Relaxation rate of a birth–death process with mate-limited reproduction

A count n = 0, 1, 2, … rises by one at rate b(n) = 6 + n²/(n + 1) (inflow + mate-limited reproduction) and falls by one at rate d(n) = 0.5n(n − 1) + 3 min(n, 3) (pairwise competition + service). Bound the generator's gap Δ, with no cut-off on n.

Bounds are rounded outwards (lower ones down, upper ones up), and the constant B in Hardy's inequality is rounded up. Percentages come from the printed bounds.

For any observable f, the differences f(n+1) − f(n) decay under a tridiagonal matrix whose row n is −d(n), a(n) = b(n) + d(n+1), −b(n+1). Constants drop out, so its lowest level is Δ. A positive trial vector with successive ratios v(n) gives Chen's Barta-type bound Δ ≥ inf κ(n), κ = a(n) − d(n)/v(n−1) − b(n+1)v(n).
With v = 1, κ = (n³ + 2n² − n − 1)/[(n + 1)(n + 2)] for n ≥ 3, and runs 2.5, 19/6, 49/12, 2.05, 91/30, 169/42, …. Its least value is at n = 3, so Δ ≥ 41/20.
With v = 21/20, κ = (10n⁴ + 419n³ + 821n² − 341n − 333)/[420(n + 1)(n + 2)] for n ≥ 3, and runs 2.175, 103/35, 4.00, 2.16, 3.24, 153/35, …. Its least value is at n = 3, so Δ ≥ 2.16.

From π(n+1)/π(n) = b(n)/d(n+1), the equilibrium π runs 0.141, 0.281, 0.261, 0.159, 0.088, 0.042, 0.018, 0.0067, 0.0022, …, with median 2. Hardy's inequality gives Δ ≥ 1/(4B), where B is the largest product of a tail's probability and the resistance Σ1/(πb) between it and the median. From the unrounded π, the largest on each side are 0.141 × 1.73 for n ≤ 0 and 0.158 × 1.28 for n ≥ 4. So Δ ≥ 1/(4 × 0.244) ≥ 1.02.

To force κ ≥ x, take p(n) = b(n+1)v(n) from the pivots p(n) = a(n) − x − b(n)d(n)/p(n−1):
n | b | d | a | p at x = 3.2, rounded down | at 3.21, up
0 | 6 | 0 | 9 | 5.8 | 5.79
1 | 6.5 | 3 | 13.5 | 6.937 | 6.923
2 | 22/3 | 7 | 58/3 | 8.733 | 8.709
3 | 8.25 | 12 | 23.25 | 8.713 | 8.673
4 | 9.2 | 15 | 28.2 | 9.161 | 9.079
5 | 61/6 | 19 | 205/6 | 9.88 | 9.681
6 | 78/7 | 24 | 288/7 | 10.87 | 10.31
7 | 12.125 | 30 | 49.125 | 12.46 | 10.64
8 | 118/9 | 37 | 523/9 | 15.97 | 9.308
9 | 14.1 | 45 | 68.1 | – | −3.277
As p(8) ≥ b(9), continue with v = 1. Then κ(9 + j) − 3.2 ≥ (5j³ + 129j² + 1054j + 2645)/[5(j + 10)(j + 11)] ≥ 0, so Δ ≥ 3.2. The pivot −3.277 shows that a finite block has a level at or below 3.21, so Δ ≤ 3.21.

The same two tests, with x optimized:
pivots kept | tail v | Δ ≥ | Δ ≤ | width over the best upper bound | seconds
2 | 8/7 | 2.23 | 6.30 | 127% | 0.1
4 | 51/50 | 3.04 | 4.23 | 37% | 0.1
6 | 1 | 3.137 | 3.45 | 9.8% | 0.1
7 | 1 | 3.178 | 3.305 | 4.0% | 0.1
9 | 1 | 3.2035 | 3.217 | 0.42% | 0.1
11 | 1 | 3.20591 | 3.20674 | 0.026% | 0.1
13 | 1 | 3.20603 | 3.20608 | 0.0016% | 0.1

So 3.20603 ≤ Δ ≤ 3.20608, a width of 0.0016% of the upper bound. Hardy reaches 32% of that bound, and v = 21/20 reaches 67%. The test function n has ⟨b⟩/Var n ≈ 7.461/2.315, about 1.01 times that bound (uncertified).